Ising model on the square-octagon lattice, with J₁, J₂, J₃, Y and h

The infinite square-octagon lattice consists of the integer points (x, y) with exactly one coordinate divisible by 3, with metric R² = x² + y². Each site has a spin σ = ±1, and H = Σ J σᵢσⱼ + Σ Y σᵢσⱼσₖσₗ − Σ h σᵢ, counting each pair once, with couplings labelled by symmetry class. Y acts on every image of the square (0,−1), (−1,0), (1,0), (0,1) (1/4 per site).

class | R² | example | pairs per site
1 | 1 | (1,0) to (2,0) | 1/2
2 | 2 | (1,0) to (0,1) | 1
3 | 4 | (−1,0) to (1,0) | 1/2

Bound the ground-state energy per site, E₀, for (J₁, J₂, J₃, Y, h) = (−20, 9, 1, 6, 22), (−20, −14, 17, −4, 1) and (5, −2, 1, −1, 1).

With spatial averages M = ⟨σ⟩, C = ⟨σᵢσⱼ⟩ and U = ⟨σᵢσⱼσₖσₗ⟩, the energy per site is E = (1/2)J₁C₁ + J₂C₂ + (1/2)J₃C₃ + (1/4)YU − hM. An inequality that holds in every state of a small cluster can be averaged over all the cluster's symmetry images. That makes it a linear constraint on these moments in any configuration, periodic or not. Below, a, b, c, … are the values on a cluster's sites, in order, and brackets give the classes of their pairs. Each step adds a constraint that the last optimum violates, and minimizes E again. The steps were picked from a wider search, with the final certificate known.

For (−20, 9, 1, 6, 22), E = −22M − 10C₁ + 9C₂ + (1/2)C₃ + (3/2)U. Term by term, E ≥ −43 at the moments (M, C₁, C₂, C₃, U) = (1, 1, −1, −1, −1).
On the pair a (1,0), b (0,1) [in class 2], L₁ = ⟨(1−a)(1−b)⟩ = 1 − 2M + C₂ ≥ 0. It was −2 at the last optimum; now linear programming gives E ≥ −25 at (1, 1, 1, −1, −1).
On (−1,0), (1,0) [in class 3], L₂ = ⟨(1−a)(1−b)⟩ = 1 − 2M + C₃ ≥ 0. It was −2; now E ≥ −24 at (1, 1, 1, 1, −1).
On the square a (0,−1), b (−1,0), c (1,0), d (0,1), add these lines, whose means follow the arrows:
  −(ad + bc) → −2C₃
  abcd → U
Over 2⁴ states the least sum is −1, so L₃ = 1 − 2C₃ + U ≥ 0. It was −2; now E ≥ −45/2 at (1/2, 1, 0, 0, −1).
The certificate is E + 45/2 = 9L₁ + 2L₂ + (3/4)L₃ + 10(1 − C₁) + (3/4)(1 + U), in which no term is negative. From above, a search of periodic cells suggests σ = −1 only where 3x + y ≡ 1, 2 mod 6 (8-site cell). Per cell 0 of 4, 4 of 8 and 2 of 4 pairs are antiparallel, which matches the optimum, so E₀ = −45/2.
Relative to the ordering energy (a uniformly random configuration’s energy minus this one’s), 45/2, the gap went 91%, 11%, 6.7%, 0, and dropping one constraint reopens it to 73% (L₁), 11% (L₂) or 6.7% (L₃). For general couplings the multipliers are J₂ on L₁, (h − 2J₂)/2 on L₂, (h − 2J₂ − J₃)/4 on L₃, −J₁/2 on (1 − C₁) and (2J₂ + J₃ + Y − h)/4 on (1 + U). Varying h alone, the proof holds for 19 ≤ h ≤ 25. Above 25 the structure is beaten by σ = +1 everywhere, with moments (1, 1, 1, 1, 1).

For (−20, −14, 17, −4, 1), E = −M − 10C₁ − 14C₂ + (17/2)C₃ − U. With L₁ to L₃, E ≥ −67/2 at (0, 1, 1, −1, 1).
On (−1,0), (1,0), (0,1) [ac, bc in class 2; ab in 3], ⟨(a+b−c)²⟩ = 3 − 4C₂ + 2C₃ ≥ 1, as the sum is odd, so L₄ = 1 − 2C₂ + C₃ ≥ 0. It was −2; now E ≥ −39/2 at (0, 1, 0, −1, 1).
The certificate is E + 39/2 = (1/2)L₂ + 7L₄ + 10(1 − C₁) + (1 + C₃) + (1 − U). Take σ = −1 only where x − y ≡ 1, 2 mod 6 (8-site cell). Per cell 0 of 4, 4 of 8 and 4 of 4 pairs are antiparallel, which matches the optimum, so E₀ = −39/2.
Relative to the ordering energy, 39/2, the gap went 72%, 0, and dropping one constraint reopens it to 2.6% (L₂) or 72% (L₄). The simpler choice of σ = +1 everywhere has moments (1, 1, 1, 1, 1), so the certificate's nonzero term is 1 + C₃ = 2, and it lies 2 above the lower bound.

For (5, −2, 1, −1, 1), E = −M + (5/2)C₁ − 2C₂ + (1/2)C₃ − (1/4)U. With L₁ to L₄, E ≥ −21/4 at (1, −1, 1, 1, 1).
On (1,0), (2,0) [in class 1], L₅ = ⟨(1−a)(1−b)⟩ = 1 − 2M + C₁ ≥ 0. It was −2; now E ≥ −17/4 at (0, −1, 1, 1, 1).
The certificate is E + 17/4 = (1/2)L₄ + (1/2)L₅ + 2(1 + C₁) + (1 − C₂) + (1/4)(1 − U). Take σ = −1 only where x + y ≡ 0 mod 2 (8-site cell). Per cell 4 of 4, 0 of 8 and 0 of 4 pairs are antiparallel, which matches the optimum, so E₀ = −17/4.
Relative to the ordering energy, 17/4, the gap went 24%, 0, and dropping one constraint reopens it to 24% (L₄) or 24% (L₅). As M = −(1/2)L₅ + (1/2)(1 + C₁), any configuration within ε of E₀ has −ε ≤ M ≤ (1/4)ε.

The searches whose results were kept took 0.2 s.